Weighted cluster bounds for the extended Hubbard model on the honeycomb lattice at n = 1

Spin-½ electrons move on an infinite two-dimensional lattice with sites A and B in each cell. Each cell's bonds, with the far end's cell offset in brackets, are A–B, B–A(1,0), B–A(0,1). Each site has three bonds.

  H = Σ_bonds [−t T_ij + V q_i q_j] + Σ_sites (U/2) q_i²,

with T_ij = Σ_σ (c†_iσ c_jσ + h.c.) and q_i = n_i − 1. Here t = 1, V = 2 and U = 8. There is n = 1 electron per site, and e is the ground-state energy per site. How well do clusters of 2 to 8 sites bound e from below?

Bounds are rounded outwards (lower ones down, upper ones up), and levels are rounded down unless marked “about”. Unless stated otherwise, gaps and percentages come from the printed numbers.

Single bonds. Sharing each site's terms equally among its bonds writes H as a sum of two-site operators h.
  3 per cell: h = −T_12 + 2 q_1 q_2 + (4/3)(q_1² + q_2²). Its covalent and even ionic singlets form [[0, −2], [−2, 2/3]]. With N = 0 to 4 electrons the lowest levels are 14/3, 1/3, 1/3 − (1/3)√37 ≥ −1.6943, 1/3 and 14/3.
The minima add, so e ≥ 3 × (−1.6943)/2 ≥ −2.5415.

Upper bounds come from trial states. Uncorrelated sites, filled at random so as to minimize just the on-site terms, have energy 0. A Hartree–Fock state (local spins up to 0.43, hardly any net spin) gives e ≤ −0.4683. Separate strips holding 11/12 of the bonds, in matrix-product states of bond dimension 120, give e ≤ −0.4915. A gap is the distance from a lower bound to −0.4915, relative to the energy 0.4915 gained over the uncorrelated sites.

Anderson's clusters. Averaging a ground state over the lattice's symmetries keeps its energy and gives equivalent terms equal means. All sites are equivalent. So if a cluster operator h has the same total coefficient, for each type of term, as one cell of H, then 2e = ⟨h⟩, which is at least the lowest level λ of h over all sectors of particle number and Sᶻ. Particle–hole symmetry makes a chemical potential unnecessary. A cluster's means refer to the lowest state of h, or to a mixture if there are several. The table gives the lower bound on e when each total is shared equally, and when the shares are optimized. Sites are named by position, so B10 is site B of cell (1,0).
row | sites | shape | bonds | largest sector | equal weights | optimized | gap | seconds
(a) | A00 B00 A01 | path | 2 | 9 | −1.4442 | −1.2078 | 146% | <0.1
(b) | A00 B00 A01 A10 | star | 3 | 36 | −1.1150 | −0.7829 | 59% | <0.1
(c) | A01 B01 A10 B10 A11 | path | 4 | 100 | −1.2278 | −1.0329 | 110% | <0.1
(d) | A00 B00 A01 B01 A10 | tree | 4 | 100 | −1.1856 | −0.7699 | 57% | 0.2
(e) | B00 A01 B01 A10 B10 A11 | 6-ring | 6 | 400 | −1.0198 | −1.0198 | 107% | <0.1
(f) | A01 B01 A02 B10 A11 B11 | tree | 5 | 400 | −1.0683 | −0.7210 | 47% | 0.2
(g) | A00 B00 A01 B01 A10 B10 A11 | 6-ring, one dangling site | 7 | 1225 | −0.9522 | −0.7599 | 55% | 1
(h) | A01 B01 A02 B02 B10 A11 B11 | tree | 6 | 1225 | −1.1001 | −0.7113 | 45% | 1
(i) | A01 B01 A02 B02 B10 A11 B11 A12 | 6-ring, two dangling sites | 8 | 4900 | −0.9443 | −0.7091 | 44% | 10
(j) | A01 B01 A02 A10 B10 A11 B11 A20 | tree | 7 | 4900 | −1.0240 | −0.6784 | 38% | 4
With equal weights (c), (d), (h) and (j) each lose to some smaller cluster. Optimized, (b) with 4 sites beats every equal-weight row. At equal size, optimized (f) beats (e), (h) beats (g) and (j) beats (i) despite having fewer bonds.

Number the sites as listed, from 1. Row (a) has bonds 12 23. Its optimized weights round to
  h = −3(T_12 + T_23)/2 + 1.07(q_1² + q_3²)/2 + 6.93 q_2² + 6(q_1 q_2 + q_2 q_3)/2.
With 0, 1, 2, … electrons the lowest levels are about 14.00, 0.61, −2.416, −2.415, −2.416, 0.61, 14.00. The proved minimum gives e ≥ −2.4164/2 = −1.2082. A separate certificate, not shown, has less rounded coefficients, and its own minimum over all particle numbers gives −1.2078.

Row (d) has bonds 12 23 25 34. Its optimized weights round to
  h = −1.82(T_12 + T_25)/2 − 1.09 T_23 − 0.09 T_34 + 0.52(q_1² + q_5²)/2 + 6.72 q_2² + 0.79 q_3² − 0.03 q_4² + 4.38(q_1 q_2 + q_2 q_5)/2 + 1.63 q_2 q_3 − 0.01 q_3 q_4.
The levels are about 14.00, 1.00, −1.43, −1.514, −1.542, −1.540, −1.542, −1.514, −1.43, 1.00, 14.00. The proved minimum gives e ≥ −1.5419/2 ≥ −0.7710. A separate certificate with less rounded coefficients gives −0.7699.

Row (f) has bonds 12 23 25 45 56. Its optimized weights round to
  h = −1.84(T_12 + T_23 + T_45 + T_56)/4 − 1.16 T_25 + 0.7(q_1² + q_3² + q_4² + q_6²)/4 + 7.3(q_2² + q_5²)/2 + 4.98(q_1 q_2 + q_2 q_3 + q_4 q_5 + q_5 q_6)/4 + 1.02 q_2 q_5.
The levels are about 14.00, 5.62, −0.23, −0.89, −1.34, −1.405, −1.444, −1.405, −1.34, −0.89, −0.23, 5.62, 14.00. The proved minimum gives e ≥ −1.4438/2 = −0.7219. A separate certificate with less rounded coefficients gives −0.7210.

Row (j) has bonds 12 23 26 45 56 58 67. In its certificate, h is the sum over rows of the coefficient times the average of the operators.
operators | equal share | mean at equal shares (uncertified) | optimized coefficient, rounded
T_ij, total −3:
  T_12, T_23, T_45, T_58 | 4/7 | 1.12 | −1
  T_26, T_56 | 2/7 | 0.59 | −1.63
  T_67 | 1/7 | 1.50 | −0.37
q_i², total 8:
  q_1², q_3², q_4², q_8² | 1/2 | 0.16 | 0.38
  q_2², q_5² | 1/4 | 0.32 | 4.35
  q_6² | 1/8 | 0.31 | 3.02
  q_7² | 1/8 | 0.23 | 0.25
q_i q_j, total 6:
  q_1 q_2, q_2 q_3, q_4 q_5, q_5 q_8 | 4/7 | −0.13 | 3.07
  q_2 q_6, q_5 q_6 | 2/7 | −0.08 | 2.02
  q_6 q_7 | 1/7 | −0.21 | 0.91
The levels are about 14.00, 7.33, 2.78, −0.35, −0.87, −1.22, −1.356, −1.348, −1.357, −1.348, −1.356, −1.22, −0.87, −0.35, 2.78, 7.33, 14.00. The proved minimum gives e ≥ −1.3567/2 ≥ −0.6784. Equal weights let ⟨T_67⟩ exceed ⟨T_26⟩ by 0.91, and the optimum brings both to about 0.85.

Reweighting (j) gains 0.3456, or 65% of its gap at equal weights. By the unrounded bounds of separate runs, reweighting only q_i² gives 53% of that gain, only T_ij gives 14% and only q_i q_j gives 6%. Reweighting all but q_i² gives 18%, all but T_ij gives 83% and all but q_i q_j gives over 99%.

The gap 0.1869 of (j) splits among the terms of H by the difference of their uncertified means:
term | coefficient per site | mean in the bound | in the best trial state | part of the gap
T_ij | −1.5 | 0.8500 | 0.5856 | 0.397
q_i² | 4 | 0.2072 | 0.1272 | −0.320
q_i q_j | 3 | −0.0773 | −0.0406 | 0.110

Result: −0.6784 ≤ e ≤ −0.4915, a gap of 38%. The lower bound comes from row (j), as worked above. The best mean-field energy found, −0.4683, is too high by 0.0232 to 0.2101.